A sum of squares for the Hubbard model on a triangle with a tail

The operator cᵢσ removes an electron of spin σ, with nᵢσ = c†ᵢσcᵢσ and nᵢ = nᵢ↑ + nᵢ↓. Summing over both spins, over all sites and over the bonds 1–2, 1–3, 2–3, 3–4, H = −Σ t(c†ᵢσcⱼσ + h.c.) + Σ U nᵢ↑nᵢ↓. There are N particles. Enclose the lowest eigenvalue E₀ for
  t = 1 on 1–2, 3–4 and 2 elsewhere; U = 6; N = 2

Bounds are rounded outwards (lower ones down, upper ones up). Unless stated otherwise, percentages come from the rounded numbers as printed.

The aim is to write the energy as a constant plus squares A†A, whose means cannot be negative. H is unchanged by complex conjugation, ↑ ↔ ↓ and the site permutation (1 2). Average the ground state over the group that these generate, and write ≃ between operators that then have equal means. Then H ≃ −4c†₁↑c₂↑ − 16c†₁↑c₃↑ − 4c†₃↑c₄↑ + 12n₁↑n₁↓ + 6n₃↑n₃↓ + 6n₄↑n₄↓. Take
  A₁ = 9c₁↑ − 7c₃↑ + 2c₄↑ − 3n₁↓c₁↑ − 3n₃↓c₃↑
    A₁†A₁ = 81n₁↑ + 49n₃↑ + 4n₄↑ − 45n₁↑n₁↓ + 51n₃↑n₃↓ − (63c†₁↑c₃↑ − 18c†₁↑c₄↑ + 14c†₃↑c₄↑ − 21n₁↓c†₁↑c₃↑ + 6n₁↓c†₁↑c₄↑ + 27n₃↓c†₁↑c₃↑ + 6n₃↓c†₃↑c₄↑ − 9n₁↓n₃↓c†₁↑c₃↑ + h.c.) ≃ 81n₁↑ + 49n₃↑ + 4n₄↑ − 126c†₁↑c₃↑ + 36c†₁↑c₄↑ − 28c†₃↑c₄↑ − 45n₁↑n₁↓ + 51n₃↑n₃↓ + 42n₁↑c†₁↓c₃↓ − 12n₁↑c†₁↓c₄↓ − 54n₃↑c†₁↓c₃↓ − 12n₃↑c†₃↓c₄↓ + 18n₁↑n₃↑c†₁↓c₃↓
  A₂ = 4c†₁↑ + 5c†₂↑ + 5c†₃↑ + 2c†₄↑ − 3n₂↓c†₂↑ − 3n₃↓c†₃↑
    A₂†A₂ = 70 − 16n₁↑ − 25n₂↑ − 21n₂↓ − 25n₃↑ − 21n₃↓ − 4n₄↑ + 21n₂↑n₂↓ + 21n₃↑n₃↓ − (20c†₁↑c₂↑ + 20c†₁↑c₃↑ + 8c†₁↑c₄↑ + 25c†₂↑c₃↑ + 10c†₂↑c₄↑ + 10c†₃↑c₄↑ − 12n₂↓c†₁↑c₂↑ − 15n₂↓c†₂↑c₃↑ − 6n₂↓c†₂↑c₄↑ − 12n₃↓c†₁↑c₃↑ − 15n₃↓c†₂↑c₃↑ − 6n₃↓c†₃↑c₄↑ + 9n₂↓n₃↓c†₂↑c₃↑ + h.c.) ≃ 70 − 62n₁↑ − 46n₃↑ − 4n₄↑ − 40c†₁↑c₂↑ − 90c†₁↑c₃↑ − 36c†₁↑c₄↑ − 20c†₃↑c₄↑ + 21n₁↑n₁↓ + 21n₃↑n₃↓ + 24n₁↑c†₁↓c₂↓ + 30n₁↑c†₁↓c₃↓ + 12n₁↑c†₁↓c₄↓ + 54n₃↑c†₁↓c₃↓ + 12n₃↑c†₃↓c₄↓ − 18n₁↑n₃↑c†₁↓c₃↓
  A₃ = 3n₁↑ − n₂↑ − c†₁↑c₂↑ − 3c†₁↑c₃↑ + 2c†₂↑c₁↑ + 6n₁↑n₁↓
    A₃†A₃ = 13n₁↑ + 2n₂↑ + 9n₃↑ + 72n₁↑n₁↓ − 11n₁↑n₂↑ − 9n₁↑n₃↑ − 12n₁↑n₁↓n₂↑ − (5c†₁↑c₂↑ + 9c†₁↑c₃↑ − 3c†₂↑c₃↑ + 3n₁↑c†₂↑c₃↑ + 6n₁↓c†₁↑c₂↑ + 18n₁↓c†₁↑c₃↑ − 3n₂↑c†₁↑c₃↑ + h.c.) ≃ 15n₁↑ + 9n₃↑ − 10c†₁↑c₂↑ − 12c†₁↑c₃↑ + 72n₁↑n₁↓ − 11n₁↑n₂↑ − 9n₁↑n₃↑ − 12n₁↑c†₁↓c₂↓ − 36n₁↑c†₁↓c₃↓ − 12n₁↑n₁↓n₂↑
  A₄ = 2n₄↑ − c†₄↑c₃↑ (a G condition, as squares of one-body operators are called)
    A₄†A₄ = n₃↑ + 4n₄↑ − n₃↑n₄↑ − (2c†₃↑c₄↑ + h.c.) ≃ n₃↑ + 4n₄↑ − 4c†₃↑c₄↑ − n₃↑n₄↑
  (Σn − 2) ≃ −2 + 4n₁↑ + 2n₃↑ + 2n₄↑, whose mean is 0
Let W = A₁†A₁ + A₂†A₂ + 2A₃†A₃ + 3A₄†A₄ − 12(Σn − 2), and compare it with the energy term by term:
operator | coefficient in W | in 15H
c†₁↑c₂↑ | −40 + 2·(−10) = −60 | −60
c†₁↑c₃↑ | −126 − 90 + 2·(−12) = −240 | −240
c†₃↑c₄↑ | −28 − 20 + 3·(−4) = −60 | −60
n₁↑n₁↓ | −45 + 21 + 2·72 = 120 | 180
n₃↑n₃↓ | 51 + 21 = 72 | 90
n₄↑n₄↓ | 0 | 90
n₁↑ | 81 − 62 + 2·15 − 12·4 = 1 | 0
c†₁↑c₄↑ | 36 − 36 = 0 | 0
n₃↑c†₁↓c₃↓ | −54 + 54 = 0 | 0
n₃↑ | 49 − 46 + 2·9 + 3 − 12·2 = 0 | 0
n₁↑c†₁↓c₃↓ | 42 + 30 + 2·(−36) = 0 | 0
n₄↑ | 4 − 4 + 3·4 − 12·2 = −12 | 0
n₁↑c†₁↓c₄↓ | −12 + 12 = 0 | 0
n₃↑c†₃↓c₄↓ | −12 + 12 = 0 | 0
n₁↑n₃↑c†₁↓c₃↓ | 18 − 18 = 0 | 0
n₁↑c†₁↓c₂↓ | 24 + 2·(−12) = 0 | 0
n₁↑n₂↑ | 2·(−11) = −22 | 0
n₁↑n₁↓n₂↑ | 2·(−12) = −24 | 0
n₁↑n₃↑ | 2·(−9) = −18 | 0
n₃↑n₄↑ | 3·(−1) = −3 | 0
1 | 70 − 12·(−2) = 94 | 0
So 15H ≃ W − 94 − n₁↑ + 12n₄↑ + 60n₁↑n₁↓ + 22n₁↑n₂↑ + 18n₁↑n₃↑ + 18n₃↑n₃↓ + 3n₃↑n₄↑ + 90n₄↑n₄↓ + 24n₁↑n₁↓n₂↑. As ⟨W⟩ ≥ 0 and products of n's have means in [0, 1] and the other terms in [−½, ½], E₀ ≥ (−94 − 1)/15 = −19/3 ≥ −6.3334.

For an upper bound, take the product (unnormalized; a ket lists its sites' occupations 0, ↑, ↓ or 2, and its own creation operators stand in the order of those sites, ↑ before ↓):
  2|200⟩ + 4|↑↓0⟩ + 4|↑0↓⟩ − 4|↓↑0⟩ − 4|↓0↑⟩ + 2|020⟩ + 4|0↑↓⟩ − 4|0↓↑⟩ + 3|002⟩ on sites 1, 2 and 3, with ⟨c†₁↑c₂↑⟩ = ⟨c†₁↓c₂↓⟩ = 32/113, ⟨c†₁↑c₃↑⟩ = ⟨c†₁↓c₃↓⟩ = ⟨c†₂↑c₃↑⟩ = ⟨c†₂↓c₃↓⟩ = 36/113, ⟨n₁↑n₁↓⟩ = ⟨n₂↑n₂↓⟩ = 4/113, ⟨n₃↑n₃↓⟩ = 9/113
  |0⟩ on site 4
The blocks are created one after another. Between two of them, hopping has mean 0, and densities are independent. This gives −4·(32/113) − 16·(36/113) = −704/113 from the hopping and 12·(4/113) + 6·(9/113) = 102/113 from the interaction. So ⟨H⟩ = −602/113 ≤ −5.3274.

Hence −6.3334 ≤ E₀ ≤ −5.3274, a gap of 16% of the energy that the trial state gains by hopping (6.230). Numerically (uncertified) E₀ ≈ −5.6649, so the lower bound has 66% of the slack. Of the unrounded lower bound's slack in the ground state, in shares rounded to add up, the squares in turn hold 25%, 15%, 11%, 1%, and the leftover terms 48%.